A rational local energy for a linear-plus-cubic potential in three dimensions

(a) A particle in three dimensions has H = −∇² + V with V = 2r³ − r/4 (ħ²/2m = 1). E₀ is its lowest energy. Bound E₀ by Barta's inequality, with a polynomial factor in the positive function, and by a trial state.
(b) As in (a), with V = 4r³ − r/4.
(c) As in (a), with V = 9r³ − r/4.

Bounds are rounded outwards (lower ones down, upper ones up). Gaps and percentages come from the rounded numbers as printed.

(a) The ground state has no node, so work among radial states. Here ∇²ψ = ψ″ + 2ψ′/r, with weight r².

If ψ > 0 and U = Hψ/ψ, the energy of any gψ is ∫ψ²(g′² + Ug²) with the same weight, so E₀ ≥ inf U.

Take ψ = φ = e^(−r). Then
  ψ′/φ = −1
  ∇²ψ/φ = 1 − 2/r
  U = 2r³ − r/4 − 1 + 2/r
  r(U − 37/16) = 2r⁴ − r²/4 − 53r/16 + 2 = r(r − 3/4)²(2r + 3) + (25/8)(r − 4/5)² ≥ 0
so E₀ ≥ 37/16 > 2.31.

Take ψ = (1 + 3r/2 + 11r²/2)φ with φ = e^(−3r). Then
  ψ′/φ = −33r²/2 + 13r/2 − 3/2
  ∇²ψ/φ = 99r²/2 − 171r/2 + 24 − 3/r
  U = (11r⁵ + 3r⁴ + 5r³/8 − 399r²/8 + 341r/4 − 24 + 3/r)/(1 + 3r/2 + 11r²/2)
  r(11r² + 3r + 2)(U − 7/2) = 22r⁶ + 6r⁵ + 5r⁴/4 − 553r³/4 + 160r² − 55r + 6 = (r − 1/4)²[(r − 1)²(22r² + 61r + 5383/72) + (605/18)(r − 61/88)²] + (r − 281/512)² + 4367/262144 ≥ 0
so E₀ ≥ 7/2 = 3.5.

Upper bound, from the last function. Averaging over the normalized φ², ⟨rⁿ⁺¹⟩/⟨rⁿ⟩ = (n + 3)/6, so ⟨r⟩ = 1/2, ⟨r²⟩ = 1/3, ⟨r³⟩ = 5/18, ⟨r⁴⟩ = 5/18, ⟨r⁵⟩ = 35/108, ⟨r⁶⟩ = 35/81 and ⟨r⁷⟩ = 35/54. Then
  norm = ⟨121r⁴/4 + 33r³/2 + 53r²/4 + 3r + 1⟩ = 605/72 + 55/12 + 53/12 + 3/2 + 1 = 1433/72
  kinetic = ⟨1089r⁴/4 − 429r³/2 + 367r²/4 − 39r/2 + 9/4⟩ = 605/8 − 715/12 + 367/12 − 39/4 + 9/4 = 313/8
  potential = ⟨121r⁷/2 + 33r⁶ + 303r⁵/16 + 15r⁴/8 − 21r³/16 − 3r²/4 − r/4⟩ = 4235/108 + 385/27 + 3535/576 + 25/48 − 35/96 − 1/4 − 1/8 = 3801/64
and E₀ ≤ (313/8 + 3801/64)/(1433/72) = 56745/11464 < 4.95.

So 3.50 ≤ E₀ ≤ 4.95, a gap of 33% of the zero-point energy (4.38). Numerically (uncertified) E₀ ≈ 4.341. On the same scale the lower bounds 2.31 and 3.50 miss it by 46% and 19%, and the upper by 14%.

(b) Take ψ = φ = e^(−r). Then
  ψ′/φ = −1
  ∇²ψ/φ = 1 − 2/r
  U = 4r³ − r/4 − 1 + 2/r
  r(U − 3) = 4r⁴ − r²/4 − 4r + 2 = (r − 5/8)²(4r² + 5r + 19/16) + (13/4)(r − 11/16)² ≥ 0
so E₀ ≥ 3.

Take ψ = (1 + 2r + 15r²/2)φ with φ = e^(−7r/2). Then
  ψ′/φ = −105r²/4 + 8r − 3/2
  ∇²ψ/φ = 735r²/8 − 133r + 117/4 − 3/r
  U = (30r⁵ + 8r⁴ + 17r³/8 − 739r²/8 + 531r/4 − 117/4 + 3/r)/(1 + 2r + 15r²/2)
  r(15r² + 4r + 2)(U − 24/5) = 60r⁶ + 16r⁵ + 17r⁴/4 − 1027r³/4 + 2463r²/10 − 681r/10 + 6 = (r − 5/6)²[(r − 1/5)²(60r² + 140r + 12571/60) + 343r/450 + 389/1500] + 3353r²/10800 + 131r/1620 ≥ 0
so E₀ ≥ 24/5 = 4.8.

Upper bound. The mean energy of any trial state is at least E₀. The state ψ = e^(−a²r²/2) has ⟨rⁿ⁺²⟩/⟨rⁿ⟩ = (n + 3)/(2a²) and ⟨r⟩ = 2/(√π·a), and kinetic energy 3a²/2. So ⟨H⟩ = 3a²/2 + 16/(√π·a³) − 1/(2√π·a), which has a minimum near a = 1.54, and a = 19/12 gives E₀ ≤ 361/96 + 27648/(6859√π) − 6/(19√π) < 5.857.

So 4.800 ≤ E₀ ≤ 5.857, a gap of 18% of the zero-point energy (5.85). Numerically (uncertified) E₀ ≈ 5.8238. On the same scale the lower bounds 3.000 and 4.800 miss it by 48% and 18%, and the upper by 0.57%.

(c) Take ψ = φ = e^(−2r). Then
  ψ′/φ = −2
  ∇²ψ/φ = 4 − 4/r
  U = 9r³ − r/4 − 4 + 4/r
  r(U − 13/3) = 9r⁴ − r²/4 − 25r/3 + 4 = (r − 2/3)²(9r² + 12r + 11/4) + 9(r − 5/9)² ≥ 0
so E₀ ≥ 13/3 > 4.333.

Take ψ = (1 + 2r + 9r²)φ with φ = e^(−4r). Then
  ψ′/φ = −36r² + 10r − 2
  ∇²ψ/φ = 144r² − 184r + 38 − 4/r
  U = (81r⁵ + 18r⁴ + 27r³/4 − 289r²/2 + 735r/4 − 38 + 4/r)/(1 + 2r + 9r²)
  r(9r² + 2r + 1)(U − 33/5) = 81r⁶ + 18r⁵ + 27r⁴/4 − 2039r³/10 + 3411r²/20 − 223r/5 + 4 = (r − 2/3)²[r(r − 1/4)²(81r + 333/2) + (3471/16)(r − 1/5)² + 47r/32 + 129/400] + r²/60 + 31r/45 ≥ 0
so E₀ ≥ 33/5 = 6.6.

Upper bound. The state ψ = e^(−a²r²/2) has ⟨rⁿ⁺²⟩/⟨rⁿ⟩ = (n + 3)/(2a²) and ⟨r⟩ = 2/(√π·a), and kinetic energy 3a²/2. So ⟨H⟩ = 3a²/2 + 36/(√π·a³) − 1/(2√π·a), which has a minimum near a = 1.82, and a = 9/5 gives E₀ ≤ 243/50 + 500/(81√π) − 5/(18√π) < 8.186.

So 6.600 ≤ E₀ ≤ 8.186, a gap of 19% of the zero-point energy (8.17). Numerically (uncertified) E₀ ≈ 8.1535. On the same scale the lower bounds 4.333 and 6.600 miss it by 47% and 19%, and the upper by 0.40%.